Ground state of 3 logarithmic charges on the real line beside 1 fixed charge

3 classical unit charges move on the real line, with the pair energy −ln|x − x′|. Each also has the energy U(x) = x²/2 − 3x − 2 ln|x|, from a displaced harmonic trap and a charge 2 fixed at 0. Find the lowest energy E₀, and how many charges lie on each side of 0.

Bounds, including the cost of any other n, are rounded outwards (lower ones down, upper ones up). Gaps come from the printed bounds.

With the order fixed, and the number n of charges left of 0, every term is convex, so the energy lies above its tangent plane and a stationary point is that sector's minimum. Following Stieltjes, let y = Π(x − x_i). The force on x_i from the other mobile charges is y″/(2y′), and must equal U′ = x − 3 − 2/x. So xy″ + (−2x² + 6x + 4)y′ vanishes at all 3 zeros of y, and is a multiple of y. The leading power fixes the factor as −6x + λ, with λ still free.

Moving −6xy to the left leaves a tridiagonal eigenvalue problem for λ:
1 ↦ 6x
x ↦ 4x² + 6x + 4
x² ↦ 2x³ + 12x² + 10x
x³ ↦ 18x³ + 18x²
The leading minors of λ minus this matrix, by the three-term recursion, are
λ
λ² − 6λ − 24
λ³ − 18λ² + 8λ + 288
λ⁴ − 36λ³ + 296λ² + 360λ − 4320

The last has 4 real roots. Each gives a y with a different n, as isolating its zeros in interval arithmetic shows, so every sector is covered. Σx and E use the unrounded zeros.
λ | Σx | zeros | n | E, at least
−3.58 | 10.79 | 2.471, 3.585, 4.734 | 0 | −20.221434
4.154 | 6.923 | −0.631, 3.131, 4.424 | 1 | −13.4237
12.895 | 2.553 | −0.981, −0.407, 3.941 | 2 | −2.7442
22.531 | −2.266 | −1.28, −0.692, −0.294 | 3 | 12.0572
Each sector attains its E, so −20.221434 ≤ E₀ ≤ −20.221433, with n = 0. Any other n costs at least 6.7 more. For n = 0, y ≈ x³ − 10.79x² + 37.53x − 41.93.

Cluster bounds, for comparison. Averaging over all subsets of m charges, E is 6/(m(m − 1)) times the mean energy of a subset in the weaker field tU, with t = (m − 1)/2. The same equation gives a subset's minimum. The last column is the gap per pair, relative to the unit coupling.
m | t | best positions | minimum | factor | lower bound | gap
2 | 1/2 | 2.67, 4.522 | −7.00095 | 3 | −21.003 | 26%